Bounds from closed walks for the attractive Hubbard model on a two-dimensional net with four-rings, hexagons and four sites per cell at n = 1

Spin-½ electrons move on an infinite two-dimensional lattice with sites A, B, C and D in each cell. Each cell's bonds, with the far end's cell offset in brackets, are of four types:
  α: B–C, B–C(0,1), with t = 1
  β: C–D, C–D(0,1), with t = 1
  γ: B–D(1,0), with t = 1
  δ: A–D, D–A(0,1), with t = 2
Coordination numbers are 2 for A, 3 for B, 4 for C, and 5 for D.

  H = −Σ_bonds t T_ij + Σ_sites U d_i,

with T_ij = Σ_σ (c†_iσ c_jσ + h.c.), n_i = n_i↑ + n_i↓ and d_i = n_i↑ n_i↓. Here U = −4. There is n = 1 electron per site, and e is the ground-state energy per site. What do closed walks prove about e and ⟨d⟩?

Bounds are rounded outwards (lower ones down, upper ones up). Gaps come from the printed bounds, as does the percentage after “at least”, which is rounded down.

The Langer–Mattis bound. The lattice is bipartite, so averaging over particle–hole conjugation makes every ⟨n_iσ⟩ = ½. Then b_iσ = (2n_i,−σ − 1)c_iσ has {b, b†} = 1 and ⟨{c, b†}⟩ = 0, so c and b obey Pauli's principle as two orbitals would. Since d = (c†b + b†c)/4 + n_σ/2, H is quadratic in them apart from U/4 per site, and a level ε of the hopping matrix gives the block [[ε, −0.5], [−0.5, 0]] for each spin. Filling the negative levels gives
  e ≥ −1 − avg √(ε² + 1),
where avg is the mean over that matrix's spectrum. The Fermi sea in a staggered potential ±Δ, averaged over its sign, has ⟨d_i⟩ = ¼ + m_i², m_i being its staggered shift of ⟨n_i↑⟩. With |U|m² ≥ 2Δm − Δ²/|U|,
  e ≤ −1 + Δ²/4 − avg √(ε² + Δ²).

At wave vector k the levels solve ε⁴ − (13 + 12 cos k₂)ε² + (2 cos k₁ + 4 cos(k₁ − k₂) + 2 cos(k₁ − 2k₂))ε + 24 + 32 cos k₂ + 8 cos 2k₂ = 0. Let w count the walks of j steps to each site, weighted by the product of their t. Then Σw², averaged over the start, is M_2j = avg ε^2j.
  From A, by j:
    1: 2 on D(0,−1), D. Σw² = 8.
    2: 8 on A; 4 on A(0,−1), C(0,−1), A(0,1); 2 on B(−1,−1), B(−1,0), C(0,−2), C. Σw² = 128.
    3: 32 on D(0,−1), D; 10 on D(0,−2), D(0,1); 6 on B(0,−2), B(0,−1); 4 on C(−1,0); 2 on C(−1,−1), C(−1,1), B(0,−3), B. Σw² = 2352.
    4: 128 on A; 84 on A(0,−1), A(0,1); 76 on C(0,−1); 50 on C(0,−2), C; 38 on B(−1,−1), B(−1,0); 20 on A(0,−2), A(0,2); 12 on B(−1,−2), B(−1,1), C(0,−3), C(0,1); 6 on D(−1,0), D(−1,1), D(1,−2), D(1,−1); 2 on D(−1,−1), D(−1,2), D(1,−3), D(1,0). Σw² = 45696.
  From B, by j:
    1: 1 on C, C(0,1), D(1,0). Σw² = 3.
    2: 3 on B; 2 on D(0,1), A(1,0), A(1,1); 1 on B(0,−1), D, B(0,1), D(0,2), C(1,−1), C(1,0). Σw² = 27.
    3: 13 on D(1,0); 7 on C, C(0,1); 6 on A(0,1), A(0,2), D(1,−1), D(1,1); 2 on B(−1,1), C(0,−1), A, C(0,2), A(0,3), B(1,−1); 1 on B(−1,0), B(−1,2), B(1,−2), B(1,0). Σw² = 439.
  From C, by j:
    1: 1 on B(0,−1), B, D, D(0,1). Σw² = 4.
    2: 4 on C, A(0,1); 2 on C(0,−1), A, C(0,1), A(0,2); 1 on B(−1,0), B(−1,1), D(1,−1), D(1,0). Σw² = 52.
    3: 19 on D, D(0,1); 7 on B(0,−1), B; 6 on D(0,−1), D(0,2); 4 on A(1,0); 2 on C(−1,1), B(0,−2), B(0,1), A(1,−1), C(1,−1), A(1,1); 1 on C(−1,0), C(−1,2), C(1,−2), C(1,0). Σw² = 936.
    4: 76 on A(0,1); 52 on C; 50 on A, A(0,2); 34 on C(0,−1), C(0,1); 22 on 4 sites; 12 on A(0,−1), A(0,3); 8 on C(0,−2), C(0,2); 7 on 4 sites; 3 on 4 sites; 1 on 4 sites. Σw² = 18380.
  From D, by j:
    1: 2 on A, A(0,1); 1 on B(−1,0), C(0,−1), C. Σw² = 11.
    2: 11 on D; 5 on D(0,−1), D(0,1); 2 on B(0,−1); 1 on C(−1,0), C(−1,1), B(0,−2), B. Σw² = 179.
    3: 32 on A, A(0,1); 19 on C(0,−1), C; 13 on B(−1,0); 10 on A(0,−1), A(0,2); 6 on B(−1,−1), B(−1,1), C(0,−2), C(0,1); 2 on D(−1,1), D(1,−1); 1 on D(−1,0), D(−1,2), D(1,−2), D(1,0). Σw² = 3295.
Carried on to j = 6, this gives M_2 = (8 + 3 + 4 + 11)/4 = 6.5, M_4 = (128 + 27 + 52 + 179)/4 = 96.5, M_6 = (2352 + 439 + 936 + 3295)/4 = 1755.5, M_8 = (45696 + 8479 + 18380 + 64119)/4 = 34168.5, M_10 = 688331.5 and M_12 ≈ 14182000. Numbers marked ≈ are rounded from exact fractions, which the later steps use.

In x = ε², the square root has negative even derivatives and positive odd ones. So Gauss's quadrature overestimates its mean, and Radau's, with an extra node at x = 0, underestimates it.
  One Gauss node, at M_2: e ≥ −1 − √(6.5 + 1) ≥ −3.7387.
  One Radau node, at M_4/M_2 = 193/13 with weight M_2²/M_4 = 169/386, and Δ = 1.4: −1 + 0.49 − (217/386) × 1.4 − (169/386)√(193/13 + 1.96) gives e ≤ −3.0919.
More nodes are zeros of the orthogonal polynomials P_(j+1) = εP_j − a_j P_(j−1), with a_j = 6.5, 217/26, 16788/2821, ≈4.3109, ≈7.6756, ≈5.4135. An equation with ≈ has rounded coefficients, and the nodes solve the exact one. Each sum is of weight × square root, and its bound is certified from unrounded values.
  Gauss, to M_6: 217x² − 4513x + 8394 = 0 at 2.06500 and 18.73224; 0.73391 × 1.75071 + 0.26609 × 4.44210 ≈ 2.46686, so e ≥ −3.4669.
  Radau, to M_8, Δ = 1.23: 4197x² − 105379x + 430960 = 0 at 5.14313 and 19.96504; 0.35040 × 1.23000 + 0.43647 × 2.57993 + 0.21313 × 4.63443 ≈ 2.54479, so e ≤ −3.1665.
  Gauss, to M_10: x³ − 32.784x² + 262.31x − 296.91 ≈ 0 at 1.35040, 10.50635 and 20.92704; 0.62513 × 1.53310 + 0.21007 × 3.39210 + 0.16480 × 4.68263 ≈ 2.44266, so e ≥ −3.4427.
  Radau, to M_12, Δ = 1.15: x³ − 38.197x² + 398.24x − 852.78 ≈ 0 at 2.87406, 13.76078 and 21.56240; 0.22840 × 1.15000 + 0.47109 × 2.04855 + 0.17095 × 3.88372 + 0.12956 × 4.78382 ≈ 2.51143, so e ≤ −3.1808.
Walks of 16 steps give −3.4365 ≤ e ≤ −3.1835, and of 24 steps give −3.4335 ≤ e ≤ −3.1844, and of 32 steps give −3.4332 ≤ e ≤ −3.1845, in <0.1 s. By Radau's rule the lower formula is at most −3.4331.

Anderson's bound instead spreads one cell of H − μN over equivalent terms of an operator h on the sites B01 B10 C10 D10 A11 D11, numbered from 1, and takes its lowest level over all particle numbers. Sites are named by position, so B10 is site B of cell (1,0). The best weights, at μ = −2, round to
  h = −2 T_23 − 0.85 T_34 − 1.15 T_36 − T_16 − 1.51 T_45 − 2.49 T_56 − 4 d_5 − 1.15 d_1 − 2.85 d_2 − 4 d_3 − 0.44 d_4 − 3.56 d_6 + 2 n_5 + 0.57 n_1 + 1.43 n_2 + 2 n_3 + 0.22 n_4 + 1.78 n_6.
With 0, 1, 2, … electrons the lowest levels are about 0.00, −1.95, −4.94, −5.47, −7.41, −7.54, −8.087, −7.55, −7.42, −5.48, −4.94, −1.95, 0.00. The proved minimum gives e ≥ [−8.0875 − 2 × 4]/4 ≥ −4.0219.
Below, U varies, and the best bounds' gap is relative to U/2 minus the upper bound.
U | Langer–Mattis | cluster | upper bound | gap
−1 | −2.3945 | −3.1289 | −2.3492 | 2.4%
−2 | −2.7127 | −3.4079 | −2.6068 | 6.6%
−4 | −3.4332 | −4.0219 | −3.1845 | 21%
−8 | −5.0679 | −5.4511 | −4.7272 | 47%
−16 | −8.6869 | −8.8521 | −8.3937 | 74%
The cluster is better in no row. At large |U| the two formulas tend to U/2 − 13/|U| and U/2 − 6.5/|U|.

At U = −4, a matrix-product state of bond dimension 120 on independent strips improves the upper bound to −3.2171, so at least 13% of the gap between the two 32-step bounds lies on the upper side. Thus −3.4332 ≤ e ≤ −3.2171. The lower bound comes from walks of 32 steps, by a separate certificate that is not shown. Since e is concave in U with slope ⟨d⟩, the chord to U = 0 gives ⟨d⟩ ≥ (−2.1190 + 3.2171)/4 ≥ 0.274, and that to U = −16 gives ⟨d⟩ ≤ (−3.2171 + 8.6869)/12 ≤ 0.456. The bound −2.1190 at U = 0 is from the same Gauss rule. Uncertified, the lower formula's slope is 0.381, and the best trial state has 0.358.